Bounds from concavity in the extended Hubbard model on the cross-linked ladder at n = 1

Spin-½ electrons move on an infinite one-dimensional lattice with sites A and B in each cell. Each cell's bonds, with the far end's cell offset in brackets, are of three types:
  α (legs): A–A(1), B–B(1), with t = 1, V = 1.5
  β (rungs): A–B, with t = 1, V = 1.5
  γ (diagonals): A–B(1), B–A(1), with t = −0.5, V = 0.75
Each site has five bonds.

  H = Σ_bonds [−t T_ij + V q_i q_j] + Σ_sites (U/2) q_i²,

with T_ij = Σ_σ (c†_iσ c_jσ + h.c.) and q_i = n_i − 1. Here U = 16. There is n = 1 electron per site, and e is the ground-state energy per site. Let x = −0.5 be the hopping on the γ bonds. What do energy bounds at other values of x prove about w = ⟨∂H/∂x⟩ per site, in any ground state at x = −0.5?

Bounds on e and w are rounded outwards (lower ones down, upper ones up). Gaps come from the printed numbers.

Here w = −⟨T_ij on γ bonds⟩, averaged over equivalent terms. The ground state at x = −0.5 is a trial state at any other x, so e(x) ≤ e(−0.5) + (x + 0.5)w. A lower bound at a larger x therefore limits w from below, and one at a smaller x from above.

Lower bounds come from Anderson's argument. In a symmetry-averaged state equivalent terms have equal means, so one cell of H − μ Σ q_i has the same mean as any cluster operator h with the same total coefficient for each type of term. That mean is at least the lowest level of h over all particle numbers. All sites are equivalent. The coefficients are optimized on the sites A0 B0 A1 B1, and then on A0 B0 A1 B1 A2 B2 A3 B3, there with T_ij and S_i·S_j allowed on further pairs (S_i the spin at i), in 5 s a point. Sites are named by position, so B1 is site B of cell 1. Upper bounds are from matrix-product states of bond dimension up to 56. The gap between the two is given relative to the energy that the upper bound gains over uncorrelated sites, filled at random so as to minimize just the on-site terms. These have energy 0.

At x = −0.5, with sites numbered from 1 as listed, the coefficients on four sites, at μ = 0, round to
  h = −2(T_13 + T_24)/2 − (T_12 + T_34)/2 + (T_14 + T_23)/2 + 16(q_1² + q_2² + q_3² + q_4²)/4 + 3(q_1 q_3 + q_2 q_4)/2 + 1.5(q_1 q_2 + q_3 q_4)/2 + 1.5(q_1 q_4 + q_2 q_3)/2.
With 0, 1, 2, … electrons the lowest levels are about 22.00, 14.00, 6.75, 2.00, −1.220, 1.63, 5.72, 13.00, 22.00. The proved minimum gives e ≥ −1.2203/2 ≥ −0.6102.

At x = −1, the coefficients on four sites, at μ = 0, round to
  h = −2(T_13 + T_24)/2 − (T_12 + T_34)/2 + 2(T_14 + T_23)/2 + 16(q_1² + q_2² + q_3² + q_4²)/4 + 3(q_1 q_3 + q_2 q_4)/2 + 1.5(q_1 q_2 + q_3 q_4)/2 + 1.5(q_1 q_4 + q_2 q_3)/2.
The levels are about 22.00, 13.50, 6.38, 1.50, −1.486, 1.20, 4.87, 12.50, 22.00. The proved minimum gives e ≥ −1.4863/2 ≥ −0.7432.

The table's other lower bounds, including all those on 8 sites, come from separate certificates that are not shown. Unless stated otherwise, what follows uses the better lower bound in each row.
x | lower bound, 4 sites | lower bound, 8 sites | upper bound | gap
−2 | −1.8374 | −0.8651 | – | –
−1.5 | −1.1892 | −0.5449 | – | –
−1 | −0.7432 | −0.3302 | −0.3013 | 9.6%
−0.75 | −0.6476 | −0.2768 | – | –
−0.5 | −0.6102 | −0.2661 | −0.2540 | 4.8%
−0.375 | −0.6013 | −0.2646 | – | –
−0.25 | −0.5958 | −0.2638 | −0.2523 | 4.6%
−0.125 | −0.5929 | −0.2634 | – | –
0 | −0.5920 | −0.2633 | – | –

The chords from x = −0.5 are:
  to −2: w ≤ (−0.2540 + 0.8651)/1.5 ≤ 0.408
  to −1.5: w ≤ (−0.2540 + 0.5449) ≤ 0.291
  to −1: w ≤ (−0.2540 + 0.3302)/0.5 ≤ 0.153
  to −0.75: w ≤ (−0.2540 + 0.2768)/0.25 ≤ 0.092
  to −0.375: w ≥ (−0.2646 + 0.2540)/0.125 ≥ −0.085
  to −0.25: w ≥ (−0.2638 + 0.2540)/0.25 ≥ −0.040
  to −0.125: w ≥ (−0.2634 + 0.2540)/0.375 ≥ −0.026
  to 0: w ≥ (−0.2633 + 0.2540)/0.5 ≥ −0.019
So −0.019 ≤ w ≤ 0.092, from x = 0 and −0.75. The trial state has 0.010 (uncertified). With four sites the range is −0.676 to 0.936. The short chord to −0.375 is not the best, and over so small a step the gap 0.0121 amounts to 0.097 in w.

At x = −1 the best chords go to −0.75 and −1.5: w ≥ (−0.2768 + 0.3013)/0.25 ≥ 0.098 and w ≤ (−0.3013 + 0.5449)/0.5 ≤ 0.488, against 0.272 in the trial state.
At x = −0.25 the best chords go to 0 and −0.75: w ≥ (−0.2633 + 0.2523)/0.25 ≥ −0.044 and w ≤ (−0.2523 + 0.2768)/0.5 ≤ 0.049, against 0.004 in the trial state.
Thus w falls by at least 0.049 from x = −1 to −0.25. Concavity also fills in the table: e(−0.4375) is at least the average of −0.2661 and −0.2646, so at least −0.2654, and at most −0.2540 + 0.0625 × (0.092) ≤ −0.2482.